Raising a lower bound with T1 and T2 operators, a few at a time: one C–O σ bond and one O–O σ bond of the molecule COO[SiH3]

The molecule CH₆O₂Si (SMILES COO[SiH3], with its heavy atoms numbered from the left). Bond lengths in Å: C–O2 1.40; O2–O3 1.42. We keep 4 electrons in 4 localized RHF/cc-pVDZ orbitals, and freeze the other 38. Filled in the mean field: 1 = σ(C–O2), 2 = σ(O2–O3). Empty: 3 = σ*(O2–O3), 4 = σ*(C–O2).

Let a_p and b_p remove an up and a down electron from orbital p, and E_pq = a_p†a_q + b_p†b_q. Then H = Σ h_pq E_pq + ½ Σ (pq|rs) (E_pq E_rs − δ_qr E_ps) is defined by these rounded integrals, with h_pq = h_qp and (pq|rs) = (qp|rs) = (rs|pq). Any others are set to zero. That can drop small repulsion integrals, apart from their mean field, which we add to h. With that and the rounding, this H is only a model of the active space. Energies are in millihartree.
h11 = −2855, h22 = −2593, h33 = −1851, h44 = −1516, h12 = −216, h13 = −73, h14 = 335, h23 = −285, h24 = 13, h34 = 37
(11|11) = 854, (11|22) = 509, (11|33) = 532, (11|44) = 693, (22|22) = 742, (22|33) = 708, (22|44) = 427, (33|33) = 728, (33|44) = 449, (44|44) = 654
(12|12) = 29, (13|13) = 30, (14|14) = 174, (23|23) = 224, (24|24) = 15, (34|34) = 19
(11|12) = 11, (11|13) = 9, (11|14) = −114, (11|23) = 159, (11|24) = −20, (11|34) = 8, (22|12) = 46, (22|13) = 36, (22|14) = −116, (22|23) = −5, (22|24) = 9, (22|34) = −5, (33|12) = 32, (33|13) = 24, (33|14) = −136, (33|23) = 9, (33|24) = 13, (33|34) = 4, (44|12) = −3, (44|14) = −25, (44|23) = 123, (44|24) = −19, (44|34) = 12
(12|13) = 28, (12|14) = −17, (12|23) = 7, (12|24) = −12, (12|34) = −18, (13|14) = −7, (13|23) = 2, (13|24) = −15, (13|34) = −21, (14|23) = −70, (14|24) = −14, (14|34) = −8, (23|24) = −5, (23|34) = 15, (24|34) = 14

E₀ is the lowest energy of this finite-basis H for N↑ = 2 up and N↓ = 2 down electrons. Write u_p = a_p†a_p and d_p = b_p†b_p for the occupations. ⟨H⟩ is linear in the moments, the expectation values of normal-ordered products, which make up the reduced density matrices (RDMs). As H is real, we can take the state to be real, so that a product and its adjoint have the same moment. We also average every state over exchanging up and down, so that ⟨d1⟩ = ⟨u1⟩ and so on. Minimizing ⟨H⟩ over all values of the moments that meet a chosen set of necessary conditions is a semidefinite program, and gives a lower bound (the variational 2-RDM method, or bootstrap).

The N-representability conditions that we impose are:
- Sum rules: ⟨(N↑ − 2)X⟩ = ⟨(N↓ − 2)X⟩ = 0, where X is 1, a_p†a_q or b_p†b_q.
- The square O†O has ⟨O†O⟩ ≥ 0 for every real combination O of the operators in a chosen basis, so that their moment matrix ⟨A†B⟩ is positive semidefinite. It has a block for each way of changing N↑ and N↓, up to exchanging them: a†a (with b†b and 1), a†b, aa, ba, a†a†, a†b†, a and a†. Complete blocks give the P (pair), Q (hole pair) and G (particle–hole) conditions.

For a cubic operator O, the three-body terms cancel in the anticommutator {O†, O} = O†O + OO†, which we take as its square. So ⟨{O†, O}⟩ ≥ 0 is one more condition on the same moments (Erdahl). Cubic operators in the basis get blocks of their own, with entries ⟨{A†, B}⟩. The blocks are a†aa (with b†ba) and b†aa, which if complete give the T2 condition, and aaa and baa, which give T1. As in the T2′ condition, block a†aa can also take linear operators L′ and L″, through ⟨(O + L′)†(O + L′) + (O + L″)(O + L″)†⟩ ≥ 0.

This H is small enough to diagonalize, so we do that first. To make a trial state, we take the main kets of the exact lowest state, and optimize and round their amplitudes. This trial state, which we don't normalize, gives an upper bound. In its kets, pq creates the singlet pair a_p†b_q† + a_q†b_p†, and pp creates a_p†b_p†.
ψ = 1000|11 22⟩ − 139|11 33⟩ − 80|22 44⟩ + 17|14 23⟩ + 13|33 44⟩ − 12|12 44⟩ − 12|22 33⟩ − 11|12 34⟩ − 10|12 33⟩ − 7|11 44⟩ + 6|14 22⟩ + 4|11 23⟩ + 4|11 34⟩ − 3|13 22⟩ + 3|22 34⟩ − 3|23 44⟩ − 2|14 33⟩ − 2|24 33⟩
Its energy is U ≈ −7373.935, and its correlation energy, counted from its first ket, is 52. The orbitals hold 1.98, 1.96, 0.04 and 0.02 electrons. By the gap we mean U minus the lower bound, and by a gain or loss a rise or fall of the lower bound. We also use E₀ to judge our progress and decide when to stop.

We start with every linear and quadratic operator in the basis. The bound is then −7375.262.

At each step we look for single operators or small groups that would rule out the current minimizer, and shortlist them, mainly by cheap estimates that use ψ. We try each candidate by solving again, and keep the one that raises the bound most per operator. Those that we show or work through are picked afterwards: the winner, and a sample that favours large gains and violations. Choices are made before rounding, and ties or very near ties are broken arbitrarily. Gains, losses and computed bounds follow from the rounded gaps, so a very small gain or loss shows as zero. Moments, matrix entries, weights and other diagnostics are each rounded from unrounded values, so they can disagree in the last digits, or show as zero when small. Numbers are computed in floating point unless they are called proved. Proved bounds are rounded outwards, and the windows between them come from the printed numbers, as do percentages. By the minimizer we mean the optimal moments, taken near their analytic centre if they aren't unique.

The dual solution is a certificate: it writes ⟨H⟩ as the bound plus nonnegative terms, such as weighted squares. A term's slack is its value in ψ, so the slacks add up to the gap and show where the bound, or ψ, falls short. In a tight certificate, an operator's square can therefore have a large weight only if the operator nearly annihilates ψ. A certificate's split into squares isn't unique, so squares that we quote in different places can come from different splits. If a square averages to −v at the minimizer, forcing it up to zero should raise the bound by about kv²/2, where k is its stiffness. A new operator often gains more than that, since it allows other squares too. One extra solve gives the stiffness of every square: 1/k = gᵀ(∇²Φ)⁻¹g, where g is the gradient of that average with respect to the independent moments, and Φ = −μ Σ log det is the interior-point solver's barrier, summed over the blocks and scalar inequalities, at the central path's point with μ = gap/200.

Step 1. The gap is 1.327. We try 22 candidates, and show 10.
Slack in each block or other part of the certificate, leaving out any that rounds to zero: a†a 0.86, a†b 0.21, aa 0.02, ba 0.15, a†a† 0.01, a†b† 0.08.
Terms with most slack, taking at most one from each block: the square of u2 + d2 + 0.97 u3 − 1.98 + … with weight 355 has 0.33; the square of a1†b4 − 0.69 a1†b1 + 0.67 a3†b3 − 0.56 a4†b4 + … with weight 136 has 0.13.
(a) The minimizer has ⟨u1d3⟩ = 0.0182 (0.0193 in ψ) and ⟨a1†b3†b4a2⟩ = 0.0040 (0.0023 in ψ; coefficient −72 in ⟨H⟩, counting every term with this moment). For A = b1a3a2 and B = b2a4a2,
⟨{A†, A}⟩ = 1 − ⟨u1⟩ − ⟨u2⟩ − ⟨u3⟩ + ⟨u1d2⟩ + ⟨u1d3⟩ + ⟨u2u3⟩ = 0.00012
⟨{A†, B}⟩ = ⟨a1†b3†b4a2⟩ = 0.0040, ⟨{B†, B}⟩ = 1 − 2⟨u2⟩ − ⟨u4⟩ + ⟨u2u4⟩ + ⟨u2d2⟩ + ⟨u2d4⟩ = 0.023
So O = A − 0.2B has ⟨{O†, O}⟩ = −0.00056, against 0.00058 in ψ.
Adding b1a3a2 and b2a4a2 would give the enlarged matrix the lowest eigenvalue −0.00055, whose eigenvector's square has stiffness 1000000, which suggests a gain of 0.15. They gain 0.165, though neither helps alone.
(b) The minimizer has ⟨u3d3⟩ = 0.0202 (0.0193 in ψ) and ⟨a1†b3†b4a2⟩ = 0.0040 (0.0023 in ψ; coefficient −72 in ⟨H⟩). For A = b3†a3a2 and B = b4†a3a1,
⟨{A†, A}⟩ = ⟨u3⟩ + ⟨u2u3⟩ − ⟨u2d3⟩ − ⟨u3d3⟩ = −0.0001
⟨{A†, B}⟩ = −⟨a1†b3†b4a2⟩ = −0.0040, ⟨{B†, B}⟩ = ⟨u4⟩ + ⟨u1u3⟩ − ⟨u1d4⟩ − ⟨u3d4⟩ = 0.024
So O = A + 0.2B has ⟨{O†, O}⟩ = −0.00074, against 0.00037 in ψ.
Adding b3†a3a2 and b4†a3a1 would give eigenvalue −0.00073 and stiffness 1000000, so we expect 0.27. They gain 0.243, and separately they gain 0.005 and 0.000.
(c) The minimizer has ⟨u1d3⟩ = 0.0182 (0.0193 in ψ) and ⟨a1†b3†b4a2⟩ = 0.0040 (0.0023 in ψ; coefficient −72 in ⟨H⟩). For A = b3a4a1 and B = b4a4a2,
⟨{A†, A}⟩ = 1 − ⟨u1⟩ − ⟨u3⟩ − ⟨u4⟩ + ⟨u1u4⟩ + ⟨u1d3⟩ + ⟨u3d4⟩ = −0.0001
⟨{A†, B}⟩ = ⟨a1†b3†b4a2⟩ = 0.0040, ⟨{B†, B}⟩ = 1 − ⟨u2⟩ − 2⟨u4⟩ + ⟨u2u4⟩ + ⟨u2d4⟩ + ⟨u4d4⟩ = 0.024
So O = A − 0.2B has ⟨{O†, O}⟩ = −0.00074, against 0.00037 in ψ.
Adding b3a4a1 and b4a4a2 would give eigenvalue −0.00073 and stiffness 1000000, so we expect 0.27. They gain 0.243, and separately they gain 0.005 and 0.000.
Gains from other candidates: b1†a4a1 and b2†a3a1 → 0.165; b1†a3a2 and b3†a4a3 → 0.070; b1†a4a3 and b3†a3a2 → 0.122; b2†a2a1 and b4†a4a1 → 0.047; b3†a3a2 → 0.005; b3a4a1 → 0.005; b4a4a1, b4a3a2 and b2a4a3 → 0.166.
We keep b3†a3a2 and b4†a3a1.

Step 2. The gap is 1.084. We try 27 candidates, and show 10.
(a) The minimizer has ⟨u3d3⟩ = 0.0199 (0.0193 in ψ). For A = b3†a3a2, B = b1†a4a1 and C = b4†a3a1,
⟨{A†, A}⟩ = ⟨u3⟩ + ⟨u2u3⟩ − ⟨u2d3⟩ − ⟨u3d3⟩ = 0.000333
⟨{A†, B}⟩ = 0, ⟨{B†, B}⟩ = ⟨u1⟩ + ⟨u1u4⟩ − ⟨u1d1⟩ − ⟨u1d4⟩ = 0.00007
⟨{A†, C}⟩ = −⟨a1†b3†b4a2⟩ = −0.00279, ⟨{B†, C}⟩ = −⟨a1†b3†b4a4⟩ = −0.00062, ⟨{C†, C}⟩ = ⟨u4⟩ + ⟨u1u3⟩ − ⟨u1d4⟩ − ⟨u3d4⟩ = 0.0234
So O = A + 0.7B + 0.14C has ⟨{O†, O}⟩ = −0.000077, against 0.00032 in ψ.
Adding b1†a4a1 would give eigenvalue −0.000051 and stiffness 4300000, so we expect 0.006. It gains 0.014.
(b) The minimizer has ⟨u3d4⟩ = 0.0027 (0.0011 in ψ). For A = b3†a4a1, B = b3†a3a2 and C = b4†a3a1,
⟨{A†, A}⟩ = ⟨u3⟩ + ⟨u1u4⟩ − ⟨u1d3⟩ − ⟨u3d4⟩ = 0.00004
⟨{A†, B}⟩ = ⟨a1†a4†a3a2⟩ = 0.00004, ⟨{B†, B}⟩ = ⟨u3⟩ + ⟨u2u3⟩ − ⟨u2d3⟩ − ⟨u3d3⟩ = 0.0003
⟨{A†, C}⟩ = −⟨a3†b3†b4a4⟩ = −0.0020, ⟨{B†, C}⟩ = −⟨a1†b3†b4a2⟩ = −0.0028, ⟨{C†, C}⟩ = ⟨u4⟩ + ⟨u1u3⟩ − ⟨u1d4⟩ − ⟨u3d4⟩ = 0.023
So O = A + 0.7B + 0.2C has ⟨{O†, O}⟩ = −0.00042, against 0.00027 in ψ.
Adding b3†a4a1 would give eigenvalue −0.00028 and stiffness 1300000, so we expect 0.051. It gains 0.062.
(c) The minimizer has ⟨u3d4⟩ = 0.0027 (0.0011 in ψ) and ⟨a1†b4†b2a3⟩ = 0.0008 (0.0003 in ψ; coefficient −60 in ⟨H⟩). For A = b3†a4a1 and B = b1†a2a1,
⟨{A†, A}⟩ = ⟨u3⟩ + ⟨u1u4⟩ − ⟨u1d3⟩ − ⟨u3d4⟩ = 0.0000
⟨{A†, B}⟩ = −⟨a1†b4†b2a3⟩ = −0.00085, ⟨{B†, B}⟩ = ⟨u1⟩ + ⟨u1u2⟩ − ⟨u1d1⟩ − ⟨u1d2⟩ = 0.0003
So O = A + 0.9B has ⟨{O†, O}⟩ = −0.0013, against 0.00036 in ψ.
Adding b1†a2a1 and b3†a4a1 would give eigenvalue −0.00093 and stiffness 440000, so we expect 0.19. They gain 0.181, and separately they gain 0.019 and 0.062.
Gains from other candidates: b2†b4a2 → 0.000; b1†a2a1 → 0.019; b3†a2a1 → 0.008; b2a4a1 → 0.000; b4a4a1, b4a3a2 and b2a4a3 → 0.138; b4a4a1 and b2a4a3 → 0.062; b3a3a2 and b1a4a3 → 0.065.
We keep b1†a2a1 and b3†a4a1.

Step 3. The gap is 0.903. We try 26 candidates, and show 10.
Terms with most slack: the square of a2†a3 + b2†b3 − 0.91 u2 + 1.73 + … with weight 266 has 0.23; the square of a2†b2 + 0.5 a3†b3 − 0.37 a4†b4 − 0.34 a1†b3 + … with weight 84 has 0.06; the square of b3a3 + 0.14 b2a2 + 0.11 b4a4 − 0.04 b4a1 + … with weight 466 has 0.06.
(a) The minimizer has ⟨a1†a3†a4a2⟩ = 0.0067 (0.0059 in ψ; coefficient 208 in ⟨H⟩) and ⟨a1†b4†b2a2⟩ = 0.0004 (0.0001 in ψ; coefficient −48 in ⟨H⟩). For A = b4†a4a2, B = b2†a4a1 and C = b4†a3a1,
⟨{A†, A}⟩ = ⟨u4⟩ + ⟨u2u4⟩ − ⟨u2d4⟩ − ⟨u4d4⟩ = 0.00160
⟨{A†, B}⟩ = −⟨a1†b4†b2a2⟩ = −0.00043, ⟨{B†, B}⟩ = ⟨u2⟩ + ⟨u1u4⟩ − ⟨u1d2⟩ − ⟨u2d4⟩ = 0.0003
⟨{A†, C}⟩ = ⟨a1†a3†a4a2⟩ = 0.0067, ⟨{B†, C}⟩ = −⟨a2†b3†b4a4⟩ = 0.0003, ⟨{C†, C}⟩ = ⟨u4⟩ + ⟨u1u3⟩ − ⟨u1d4⟩ − ⟨u3d4⟩ = 0.025
So O = A + 0.7B − 0.3C has ⟨{O†, O}⟩ = −0.00075, against 0.00031 in ψ.
Adding b2†a4a1 and b4†a4a2 would give eigenvalue −0.00056 and stiffness 100000, so we expect 0.016. They gain 0.054, and separately they gain 0.011 and 0.041.
(b) The minimizer has ⟨u3d4⟩ = 0.0017 (0.0011 in ψ) and ⟨a1†b1†b3a3⟩ = −0.021 (−0.012 in ψ; coefficient 60 in ⟨H⟩). For A = b3†a4a1 and B = b1†a4a3,
⟨{A†, A}⟩ = ⟨u3⟩ + ⟨u1u4⟩ − ⟨u1d3⟩ − ⟨u3d4⟩ = 0.00026
⟨{A†, B}⟩ = −⟨a1†b1†b3a3⟩ = 0.0208, ⟨{B†, B}⟩ = ⟨u1⟩ − ⟨u1d3⟩ − ⟨u1d4⟩ + ⟨u3u4⟩ = 0.97
So O = A − 0.02B has ⟨{O†, O}⟩ = −0.00018, against 0.00035 in ψ.
Adding b1†a4a3 would give eigenvalue −0.00028 and stiffness 1700000, so we expect 0.067. It gains 0.150.
(c) The minimizer has ⟨a1†b4†b2a2⟩ = 0.0004 (0.0001 in ψ; coefficient −48 in ⟨H⟩). For A = b1†a2a1, B = b2†a4a1 and C = b4†a3a1,
⟨{A†, A}⟩ = ⟨u1⟩ + ⟨u1u2⟩ − ⟨u1d1⟩ − ⟨u1d2⟩ = 0.00051
⟨{A†, B}⟩ = −⟨a1†b4†b2a2⟩ = −0.00043, ⟨{B†, B}⟩ = ⟨u2⟩ + ⟨u1u4⟩ − ⟨u1d2⟩ − ⟨u2d4⟩ = 0.00027
⟨{A†, C}⟩ = −⟨a1†b3†b2a4⟩ = 0.0033, ⟨{B†, C}⟩ = −⟨a2†b3†b4a4⟩ = 0.0003, ⟨{C†, C}⟩ = ⟨u4⟩ + ⟨u1u3⟩ − ⟨u1d4⟩ − ⟨u3d4⟩ = 0.025
So O = A + 0.8B − 0.1C has ⟨{O†, O}⟩ = −0.00046, against 0.00015 in ψ.
Adding b2†a4a1 would give eigenvalue −0.00031 and stiffness 150000, so we expect 0.007. It gains 0.011.
Gains from other candidates: b2†a3a1 → 0.050; b2†a3a2 and b4†a4a3 → 0.031; b3†a4a3 → 0.007; b4†a4a1 → 0.006; b4†a4a2 → 0.041; b4†a4a3 → 0.004; b2a3a1, b1a4a1 and b2a4a2 → 0.098.
We keep b1†a4a3, which takes two electrons from σ*(O2–O3) and σ*(C–O2) and puts one into σ(C–O2). To see why b3†a3a2 and b1†a4a3 go together, note that (b3†a3a2)†|12 34⟩ = −(b1†a4a3)†|11 22⟩. These kets have amplitudes −11 and 1000 in ψ, so they cancel in the adjoint of b3†a3a2 − 0.011 b1†a4a3. Its square averages to 0.00015 in ψ, against 0.00027 for b3†a3a2 alone. The new certificate has b1†a4a3 in the square of b3†a3a2 + 0.79 b3†a4a1 + 0.1 b4†a3a1 − 0.019 b1†a4a3 + …, with weight 662, and its cross terms with b1†a4a3 supply 20 of the coefficient 60 of ⟨a1†b1†b3a3⟩ in ⟨H⟩.

Step 4. The gap is 0.753. We try 25 candidates, and show 9.
The minimizer has ⟨a1†a3†a4a2⟩ = 0.0066 (0.0059 in ψ; coefficient 208 in ⟨H⟩) and ⟨a1†b3†b4a2⟩ = 0.0031 (0.0023 in ψ; coefficient −72 in ⟨H⟩). For A = b4†a4a2, B = b3†a3a2, C = b4†a3a1 and D = b1†a4a3,
⟨{A†, A}⟩ = ⟨u4⟩ + ⟨u2u4⟩ − ⟨u2d4⟩ − ⟨u4d4⟩ = 0.00165
⟨{A†, B}⟩ = −⟨a3†b4†b3a4⟩ = −0.00061, ⟨{B†, B}⟩ = ⟨u3⟩ + ⟨u2u3⟩ − ⟨u2d3⟩ − ⟨u3d3⟩ = 0.0004
⟨{A†, C}⟩ = ⟨a1†a3†a4a2⟩ = 0.00661, ⟨{B†, C}⟩ = −⟨a1†b3†b4a2⟩ = −0.0031, ⟨{C†, C}⟩ = ⟨u4⟩ + ⟨u1u3⟩ − ⟨u1d4⟩ − ⟨u3d4⟩ = 0.0250
⟨{A†, D}⟩ = −⟨a1†b2†b3a4⟩ = −0.0306, ⟨{B†, D}⟩ = ⟨a1†b2†b4a3⟩ = 0.014, ⟨{C†, D}⟩ = ⟨a1†b1†b4a4⟩ = −0.080, ⟨{D†, D}⟩ = ⟨u1⟩ − ⟨u1d3⟩ − ⟨u1d4⟩ + ⟨u3u4⟩ = 0.97
So O = A − 0.6B − 0.3C + 0.02D has ⟨{O†, O}⟩ = −0.00052, against 0.00036 in ψ.
Adding b4†a4a2 would give eigenvalue −0.00043 and stiffness 280000, so we expect 0.026. It gains 0.060.
Other candidates:
add | lowest eigenvector of the enlarged matrix | eigenvalue −v | eigenvector's square in ψ | k | kv²/2 | gain
b1†a4a1 | 0.8 b3†a3a2 + 0.5 b3†a4a1 + 0.3 b1†a4a1 − 0.2 b1†a2a1 + … | −0.000056 | 0.000082 | 3300000 | 0.005 | 0.015
b1†a4a1, b2†a4a3, b3†a3a1, b3†a4a2 | 0.8 b3†a3a1 + 0.4 b1†a4a1 − 0.3 b3†a4a2 − 0.1 b1†a2a1 + … | −0.00065 | 0.000062 | 280000 | 0.059 | 0.269
b1†a3a2 | 0.7 b3†a3a2 + 0.5 b1†a3a2 + 0.4 b3†a4a1 + 0.08 b4†a3a1 + … | −0.00013 | 0.00010 | 670000 | 0.006 | 0.017
b2†a3a1 | 0.6 b1†a2a1 + 0.6 b3†a3a2 + 0.5 b3†a4a1 − 0.09 b2†a3a1 + … | −0.00020 | 0.00017 | 1000000 | 0.020 | 0.063
b2†a4a1 | 0.8 b1†a2a1 + 0.6 b2†a4a1 − 0.1 b4†a3a1 − 0.09 b3†a3a2 + … | −0.00030 | 0.000037 | 170000 | 0.008 | 0.010
b3†a2a1 | 0.6 b1†a2a1 + 0.6 b3†a3a2 + 0.5 b3†a4a1 − 0.014 b3†a2a1 + … | −0.00019 | 0.00017 | 1000000 | 0.018 | 0.053
b4†a3a2 | 0.7 b4†a3a2 + 0.6 b3†a4a1 + 0.4 b1†a2a1 − 0.08 b4†a3a1 + … | −0.00020 | 0.00016 | 1600000 | 0.032 | 0.032
b4a3a2, b2a4a3 | 0.7 b2a4a3 − 0.7 b4a3a2 | −0.00041 | 0.000069 | 190000 | 0.016 | 0.018
We keep b1†a4a1, b2†a4a3, b3†a3a1 and b3†a4a2. Note that (b3†a4a2)†|11 33⟩ = −(b2†a4a3)†|11 22⟩. These kets have amplitudes −139 and 1000 in ψ, so they cancel in the adjoint of b3†a4a2 − 0.14 b2†a4a3. Its square averages to 0.0062 in ψ, against 0.025 for b3†a4a2 alone. The new certificate has b2†a4a3 in the square of b3†a4a1 + 0.47 b3†a3a1 − 0.33 b3†a4a2 − 0.12 b3†a3a2 + 0.04 b2†a4a3 + …, with weight 720, and its cross terms with b2†a4a3 supply −7.3 of the coefficient −20 of ⟨a2†b2†b4a3⟩ in ⟨H⟩.

Step 5. The gap is 0.484. We try 23 candidates, and show 9.
add | eigenvector | −v | in ψ | k | kv²/2 | gain
b1†a4a2 | b1†a2a1 − 0.1 b4†a3a1 − 0.05 b1†a4a2 + 0.04 b3†a4a1 + … | −0.000070 | 0.000036 | 13000000 | 0.032 | 0.034
b2†a3a1 | 0.6 b1†a2a1 + 0.5 b3†a3a1 + 0.4 b3†a3a2 − 0.1 b2†a3a1 + … | −0.00029 | 0.00011 | 1100000 | 0.046 | 0.084
b3†a2a1 | 0.6 b1†a2a1 + 0.5 b3†a3a2 + 0.4 b3†a3a1 − 0.017 b3†a2a1 + … | −0.00022 | 0.00011 | 1500000 | 0.036 | 0.072
b3†a4a3 | 0.6 b3†a4a3 + 0.5 b3†a3a2 + 0.3 b3†a4a1 + 0.3 b1†a2a1 + … | −0.00026 | 0.00010 | 250000 | 0.008 | 0.025
b3†a4a3, b4†a4a2 | 0.6 b3†a3a2 + 0.5 b3†a4a3 − 0.5 b4†a4a2 + 0.3 b1†a2a1 + … | −0.00041 | 0.000092 | 260000 | 0.022 | 0.054
b4†a2a1 | 0.9 b1†a2a1 + 0.3 b1†a4a1 + 0.1 b3†a3a1 + 0.012 b4†a2a1 + … | −0.00012 | 0.000018 | 4800000 | 0.035 | 0.056
b4†a4a1 | 0.7 b4†a4a1 − 0.6 b3†a3a1 + 0.3 b3†a4a2 + 0.3 b1†a2a1 + … | −0.00023 | 0.000011 | 270000 | 0.007 | 0.023
b4†a4a3 | 0.6 b3†a4a1 − 0.5 b1†a2a1 + 0.5 b4†a4a3 + 0.2 b3†a3a2 + … | −0.00022 | 0.00010 | 960000 | 0.023 | 0.070
b3a2a1, b2a4a2, b3a4a2 | b3a2a1 + 0.2 b3a4a2 − 0.2 b2a4a2 | −0.00017 | 0.000066 | 1700000 | 0.025 | 0.029
We keep b2†a3a1, which takes two electrons from σ(C–O2) and σ*(O2–O3) and puts one into σ(O2–O3). The new certificate has b2†a3a1 in the square of b3†a3a1 + 0.96 b3†a4a1 + 0.82 b1†a2a1 − 0.08 b2†a3a1 + …, with weight 286, and its cross terms with b2†a3a1 supply 46 of the coefficient 60 of ⟨a2†b4†b3a3⟩ in ⟨H⟩.

Step 6. The gap is 0.400. We try 23 candidates, and show 6.
Slack by part: a†a 0.264, a†b 0.034, aa 0.009, ba 0.024, a†a† 0.009, a†b† 0.014, b†aa 0.046.
Terms with most slack: the square of a2†a3 + b2†b3 − 0.51 a1†a4 + 0.52 + … with weight 321 has 0.13; the square of b1†a2a1 + 0.38 b3†a4a1 + 0.16 b3†a3a1 − 0.12 b3†a4a2 + … with weight 602 has 0.030.
add | eigenvector | −v | in ψ | k | kv²/2 | gain
b1†a4a2 | b1†a2a1 − 0.1 b4†a3a1 − 0.08 b1†a4a1 − 0.06 b1†a4a2 + … | −0.000077 | 0.000022 | 12000000 | 0.036 | 0.043
b1†a4a2, b2†a4a2, b4†a4a3 | 0.7 b4†a4a3 + 0.6 b3†a4a1 + 0.2 b2†a4a2 + 0.2 b3†a3a2 + … | −0.00046 | 0.000026 | 500000 | 0.053 | 0.108
b3†a4a3 | 0.7 b3†a4a3 − 0.5 b3†a4a1 − 0.4 b3†a3a1 + 0.2 b3†a4a2 + … | −0.00040 | 0.000028 | 370000 | 0.030 | 0.039
b4†a4a1 | 0.8 b4†a4a1 − 0.4 b3†a3a1 + 0.3 b3†a4a2 + 0.2 b1†a2a1 + … | −0.00011 | 0.000011 | 520000 | 0.003 | 0.019
b4†a4a3 | 0.6 b3†a4a1 + 0.5 b4†a4a3 − 0.5 b1†a2a1 + 0.3 b3†a3a2 + … | −0.00026 | 0.00010 | 950000 | 0.032 | 0.081
b2a3a1, b3a3a1, b2a4a3 | b2a4a3 − 0.2 b2a3a1 − 0.1 b3a3a1 | −0.00014 | 0.000059 | 1000000 | 0.010 | 0.012
We keep b4†a4a3, which takes two electrons from σ*(O2–O3) and σ*(C–O2) and puts one into σ*(C–O2).

Step 7. The gap is 0.319. We try 22 candidates, and show 6.
add | eigenvector | −v | in ψ | k | kv²/2 | gain
b1†a4a2 | 0.7 b4†a4a3 + 0.5 b3†a4a1 + 0.3 b3†a3a2 − 0.1 b1†a4a2 + … | −0.000055 | 0.000011 | 4500000 | 0.007 | 0.014
b2†a4a1 | 0.6 b2†a4a1 − 0.5 b3†a4a1 + 0.4 b1†a2a1 − 0.4 b3†a3a1 + … | −0.00018 | 0.000010 | 840000 | 0.014 | 0.045
b2†a4a2 | 0.6 b3†a4a1 + 0.6 b2†a4a2 + 0.5 b1†a4a1 − 0.4 b3†a3a2 + … | −0.00019 | 0.000033 | 450000 | 0.008 | 0.012
b3†a4a3 | 0.7 b3†a4a3 − 0.5 b3†a4a1 − 0.4 b3†a3a1 + 0.2 b3†a4a2 + … | −0.00033 | 0.000026 | 290000 | 0.016 | 0.016
b3a2a1, b2a4a2, b3a4a2 | b3a2a1 + 0.2 b3a4a2 − 0.1 b2a4a2 | −0.000042 | 0.000066 | 880000 | 0.001 | 0.001
b4a3a2, b3a4a2 | 0.9 b4a3a2 − 0.4 b3a4a2 | −0.000011 | 0.000016 | 870000 | <0.001 | 0.000
We keep b2†a4a1, which takes two electrons from σ(C–O2) and σ*(C–O2) and puts one into σ(O2–O3). Since b2†a4a1 takes an electron from the nearly empty σ*(C–O2), and its adjoint puts an electron into the nearly full σ(C–O2), both nearly annihilate ψ, and its square averages to only 0.0002 there. The new certificate has b2†a4a1 in the square of b3†a4a1 − 0.26 b2†a4a1 − 0.19 b3†a4a2 + 0.12 b3†a3a1 + …, with weight 1050, and its cross terms with b2†a4a1 supply 549 of the coefficient 636 of ⟨d1a2†a3⟩ in ⟨H⟩.

Step 8. The gap is 0.274. We try 22 candidates, and show 11.
Terms with most slack: the square of a2†a3 + b2†b3 − 0.91 a1†a4 − 0.91 b1†b4 + … with weight 239 has 0.10; the square of a2†b3 + 0.55 a1†b3 + 0.51 a1†b4 − 0.13 a3†b2 + … with weight 391 has 0.029.
(a) For A = b2†a2a1, B = b3†a4a2, C = b2†a3a1 and D = b2†a4a3,
⟨{A†, A}⟩ = ⟨u2⟩ + ⟨u1u2⟩ − ⟨u1d2⟩ − ⟨u2d2⟩ = 0.000551
⟨{A†, B}⟩ = ⟨a1†b3†b2a4⟩ = −0.003669, ⟨{B†, B}⟩ = ⟨u3⟩ + ⟨u2u4⟩ − ⟨u2d3⟩ − ⟨u3d4⟩ = 0.02557
⟨{A†, C}⟩ = ⟨u1a2†a3⟩ − ⟨d2a2†a3⟩ = −0.00097, ⟨{B†, C}⟩ = 0, ⟨{C†, C}⟩ = ⟨u2⟩ + ⟨u1u3⟩ − ⟨u1d2⟩ − ⟨u2d3⟩ = 0.025
⟨{A†, D}⟩ = ⟨a1†a2†a4a3⟩ = −0.0170, ⟨{B†, D}⟩ = −⟨a2†b2†b3a3⟩ = 0.1368, ⟨{C†, D}⟩ = −⟨u3a1†a4⟩ + ⟨d2a1†a4⟩ = 0.006, ⟨{D†, D}⟩ = ⟨u2⟩ − ⟨u2d3⟩ − ⟨u2d4⟩ + ⟨u3u4⟩ = 0.97
So O = A + 0.2B + 0.04C − 0.01D has ⟨{O†, O}⟩ = −0.000046, against 0.000015 in ψ.
Adding b2†a2a1 would give eigenvalue −0.00013 and stiffness 4600000, so we expect 0.039. It gains 0.042.
(b) The minimizer has ⟨u3d3⟩ = 0.01950 (0.01929 in ψ) and ⟨d3a1†a4⟩ = 0.00053 (0.00031 in ψ; coefficient −544 in ⟨H⟩). For A = b3†a4a3, B = b3†a3a1 and C = b2†a3a1,
⟨{A†, A}⟩ = ⟨u3⟩ + ⟨u3u4⟩ − ⟨u3d3⟩ − ⟨u3d4⟩ = 0.000582
⟨{A†, B}⟩ = −⟨u3a1†a4⟩ + ⟨d3a1†a4⟩ = 0.00027, ⟨{B†, B}⟩ = ⟨u3⟩ + ⟨u1u3⟩ − ⟨u1d3⟩ − ⟨u3d3⟩ = 0.0017
⟨{A†, C}⟩ = ⟨a1†b3†b2a4⟩ = −0.00367, ⟨{B†, C}⟩ = ⟨a2†a3⟩ − ⟨d1a2†a3⟩ − ⟨d3a2†a3⟩ = 0.00094, ⟨{C†, C}⟩ = ⟨u2⟩ + ⟨u1u3⟩ − ⟨u1d2⟩ − ⟨u2d3⟩ = 0.0254
So O = A − 0.2B + 0.15C has ⟨{O†, O}⟩ = −0.000044, against 0.000059 in ψ.
Adding b3†a4a3 would give eigenvalue −0.00025 and stiffness 290000, so we expect 0.009. It gains 0.023.
Gains from other candidates: b1†a3a2 → 0.020; b1†a3a2, b2†a2a1 and b2†a4a2 → 0.084; b1†a4a2 → 0.039; b2†a3a2 → 0.008; b2†a4a2 → 0.010; b3†a2a1 → 0.009; b4†a4a1 → 0.029; b4†a3a2 → 0.015; b2a3a1, b1a4a1 and b1a3a2 → 0.002.
We keep b2†a2a1, which takes two electrons from σ(C–O2) and σ(O2–O3) and puts one into σ(O2–O3).

Step 9. The gap is 0.232. We try 22 candidates, and show 6.
add | eigenvector | −v | in ψ | k | kv²/2 | gain
b1†a3a2 | 0.7 b1†a3a2 + 0.5 b2†a2a1 − 0.4 b3†a3a1 + 0.3 b3†a4a2 + … | −0.00020 | 0.000010 | 610000 | 0.012 | 0.015
b1†a4a2 | 0.7 b3†a4a1 + 0.6 b4†a4a3 − 0.3 b2†a4a1 − 0.1 b1†a4a2 + … | −0.000093 | 0.000012 | 6500000 | 0.028 | 0.036
b3†a4a3 | 0.7 b3†a4a3 − 0.5 b3†a4a1 − 0.4 b3†a3a1 + 0.3 b3†a3a2 + … | −0.00027 | 0.000022 | 470000 | 0.017 | 0.030
b4†a4a1 | 0.7 b4†a4a1 + 0.5 b2†a4a1 + 0.3 b4†a4a3 − 0.3 b2†a2a1 + … | −0.000091 | 0.000011 | 1300000 | 0.005 | 0.015
b4†a3a2 | 0.7 b4†a3a2 + 0.6 b3†a3a1 − 0.3 b2†a2a1 − 0.2 b3†a4a2 + … | −0.000055 | 0.0000008 | 3800000 | 0.006 | 0.020
b2a3a1, b1a4a1, b1a3a2 | 0.7 b1a3a2 + 0.5 b1a4a1 − 0.5 b2a3a1 | −0.000018 | 0.000017 | 2200000 | <0.001 | 0.002
We keep b1†a4a2, which takes two electrons from σ(O2–O3) and σ*(C–O2) and puts one into σ(C–O2).

Step 10. The gap is 0.196. We try 17 candidates, and show 8.
Terms with most slack: the square of a1†a4 + b1†b4 − 0.54 a2†a3 − 0.54 b2†b3 + … with weight 356 has 0.09; the square of a2†b3 + 0.64 a1†b3 − 0.13 a3†b2 − 0.06 a1†b4 + … with weight 334 has 0.022.
The minimizer has ⟨d3a1†a4⟩ = 0.00058 (0.00031 in ψ; coefficient −544 in ⟨H⟩). For A = b3†a4a3, B = b2†a2a1, C = b3†a3a1 and D = b2†a3a1,
⟨{A†, A}⟩ = ⟨u3⟩ + ⟨u3u4⟩ − ⟨u3d3⟩ − ⟨u3d4⟩ = 0.000572
⟨{A†, B}⟩ = 0, ⟨{B†, B}⟩ = ⟨u2⟩ + ⟨u1u2⟩ − ⟨u1d2⟩ − ⟨u2d2⟩ = 0.00058
⟨{A†, C}⟩ = −⟨u3a1†a4⟩ + ⟨d3a1†a4⟩ = 0.000211, ⟨{B†, C}⟩ = −⟨a2†b3†b2a3⟩ = −0.000948, ⟨{C†, C}⟩ = ⟨u3⟩ + ⟨u1u3⟩ − ⟨u1d3⟩ − ⟨u3d3⟩ = 0.00163
⟨{A†, D}⟩ = ⟨a1†b3†b2a4⟩ = −0.00357, ⟨{B†, D}⟩ = ⟨u1a2†a3⟩ − ⟨d2a2†a3⟩ = −0.00088, ⟨{C†, D}⟩ = ⟨a2†a3⟩ − ⟨d1a2†a3⟩ − ⟨d3a2†a3⟩ = 0.00092, ⟨{D†, D}⟩ = ⟨u2⟩ + ⟨u1u3⟩ − ⟨u1d2⟩ − ⟨u2d3⟩ = 0.0254
So O = A − 0.8B − 0.6C + 0.14D has ⟨{O†, O}⟩ = −0.000092, against 0.000071 in ψ.
Adding b3†a4a3 would give eigenvalue −0.00018 and stiffness 500000, so we expect 0.008. It gains 0.020.
Gains from other candidates: b1†a3a1 → 0.008; b1†a3a2 → 0.010; b2†a3a2 → 0.013; b2†a4a2 → 0.012; b4†a2a1 → 0.011; b4†a4a1 → 0.006; b4†a4a2 → 0.011.
We keep b3†a4a3, which takes two electrons from σ*(O2–O3) and σ*(C–O2) and puts one into σ*(O2–O3).

Step 11. The gap is 0.176. We try 18 candidates, and show 9.
For A = b3†a3a2, B = b4†a4a2, C = b4†a4a3 and D = b4†a3a1,
⟨{A†, A}⟩ = ⟨u3⟩ + ⟨u2u3⟩ − ⟨u2d3⟩ − ⟨u3d3⟩ = 0.000285
⟨{A†, B}⟩ = −⟨a3†b4†b3a4⟩ = −0.000685, ⟨{B†, B}⟩ = ⟨u4⟩ + ⟨u2u4⟩ − ⟨u2d4⟩ − ⟨u4d4⟩ = 0.001648
⟨{A†, C}⟩ = ⟨a2†b4†b3a4⟩ = 0.000121, ⟨{B†, C}⟩ = ⟨u4a2†a3⟩ − ⟨d4a2†a3⟩ = −0.00002, ⟨{C†, C}⟩ = ⟨u4⟩ + ⟨u3u4⟩ − ⟨u3d4⟩ − ⟨u4d4⟩ = 0.00061
⟨{A†, D}⟩ = −⟨a1†b3†b4a2⟩ = −0.00234, ⟨{B†, D}⟩ = ⟨a1†a3†a4a2⟩ = 0.00602, ⟨{C†, D}⟩ = −⟨u3a1†a4⟩ + ⟨d4a1†a4⟩ = −0.00102, ⟨{D†, D}⟩ = ⟨u4⟩ + ⟨u1u3⟩ − ⟨u1d4⟩ − ⟨u3d4⟩ = 0.0255
So O = A + 0.8B − 0.3C − 0.1D has ⟨{O†, O}⟩ = −0.000066, against 0.000049 in ψ.
Adding b4†a4a2 would give eigenvalue −0.00013 and stiffness 530000, so we expect 0.004. It gains 0.012.
Gains from other candidates: b1†a3a1 → 0.005; b1†a3a2 → 0.008; b3†a2a1 → 0.005; b4†a2a1 → 0.009; b4a2a1, b4a3a1 and b3a4a1 → 0.001; b1a3a1, b4a3a2 and b3a4a2 → 0.001; b1a3a1, b4a3a2 and b2a4a3 → 0.001; b4a3a2 and b3a4a2 → 0.001.
We keep b4†a4a2, which takes two electrons from σ(O2–O3) and σ*(C–O2) and puts one into σ*(C–O2). Note that (b4†a4a2)†|14 23⟩ = −(b1†a4a3)†|11 22⟩ and (b4†a4a2)†|12 34⟩ = (b1†a4a3)†|11 22⟩. In ψ, |14 23⟩, |12 34⟩ and |11 22⟩ have amplitudes 17, −11 and 1000, so they cancel in the adjoint of b4†a4a2 + 0.028 b1†a4a3. Its square averages to 0.00081 in ψ, against 0.0016 for b4†a4a2 alone. The new certificate has b4†a4a2 in the square of b3†a3a1 − 0.84 b4†a4a2 + 0.38 b1†a2a1 + 0.25 b2†a2a1 + …, with weight 427.

In tables, O combines the new operators, and perhaps some already in the basis, so that its square has a negative average at the minimizer.

Steps 12 to 18, showing only what we keep:
step | gap | add | O | ⟨{O†, O}⟩ | in ψ | gain
12 | 0.164 | b4†a2a1 | (no short one found with round coefficients and a sizeable violation) | – | – | 0.012
13 | 0.152 | b4†a4a1 | b4†a4a1 − 0.7 b2†a2a1 − 0.004 b4†a2a1 | −0.000083 | 0.000064 | 0.008
14 | 0.144 | b1†a3a1 | (no short one found with round coefficients and a sizeable violation) | – | – | 0.008
15 | 0.136 | b2†a4a2 | (no short one found with round coefficients and a sizeable violation) | – | – | 0.005
16 | 0.131 | b3†a2a1 | (no short one found with round coefficients and a sizeable violation) | – | – | 0.003
17 | 0.128 | b4†a3a2 | (no short one found with round coefficients and a sizeable violation) | – | – | 0.004
18 | 0.124 | b2†a3a2 | (no short one found with round coefficients and a sizeable violation) | – | – | 0.002

At step 18 we also tried adding many operators at once and pruning them, but got no better small group. With 23 operators added, the bound is −7374.057 and the gap is 0.122. We stop here, after trying one more step and undoing it, because its best candidate, b1†a3a2, would gain only 0.000. Adding many operators at once and pruning them gives no better small group.

To judge what completing one block would gain, we can add up kv²/2 over the negative eigenvectors that it would have at the last minimizer:
block | lowest eigenvalue | Σ kv²/2 | gain
a†aa | −0.00052 | 0.11 | 0.095
b†aa | −0.0000049 | <0.001 | 0.000
aaa | 0 | 0 | 0.000
baa | −0.0000049 | <0.001 | 0.000
Completing every cubic block would leave a gap of 0.027.

Call an orbital full if it holds over 1.5 electrons in ψ, empty if under 0.5, and otherwise half-full. This is what the bound loses when a whole class of operators is taken out of the basis, leaving aside the constant and any linear operators:
takes electrons from | puts them into | operators | loss
full, full | full | 2 | 0.008
empty, full | full | 7 | 0.157
empty, empty | full | 2 | 0.012
full, full | empty | 2 | 0.018
empty, full | empty | 8 | 0.201
empty, empty | empty | 2 | 0.008

The sum-of-squares certificate for the conditions that we chose, rounded to rational numbers and verified in exact arithmetic, proves E₀ ≥ −7374.058. These are some of its main squares:
weight | operator | slack
1102 | a2†b2† + 0.14 a1†b2† + 0.14 a2†b1† + 0.14 a3†b3† + … | 0.022
255 | b1†b4 + 0.79 a1†a4 − 0.64 b2†b3 − 0.48 a2†a3 + … | 0.051
850 | b1†a3a1 + 0.52 b3†a4a3 − 0.51 b2†a4a2 − 0.18 b1†a4a2 + … | 0.002
623 | b4†a3a2 − 0.64 b1†a2a1 − 0.37 b2†a2a1 + 0.36 b3†a4a1 + … | 0.006
410 | b2†a3a2 − 0.6 b3†a4a3 − 0.56 b4†a4a3 + 0.2 b3†a3a2 + … | 0.001
162 | b3†a4a1 − 0.76 b2†a4a1 + 0.54 b4†a4a3 + 0.4 b3†a3a2 + … | 0.002
Since b3†a4a1 takes an electron from the nearly empty σ*(C–O2), and its adjoint puts an electron into the nearly full σ(C–O2), both nearly annihilate ψ, and its square averages to only 0.0004 there.

With the trial state, we have proved −7374.058 ≤ E₀ ≤ −7373.935, a window of 0.123, or 0.24% of ψ's correlation energy. Our earlier diagonalization gave E₀ ≈ −7373.962, so the lower bound is off by 0.096 and the upper by 0.027.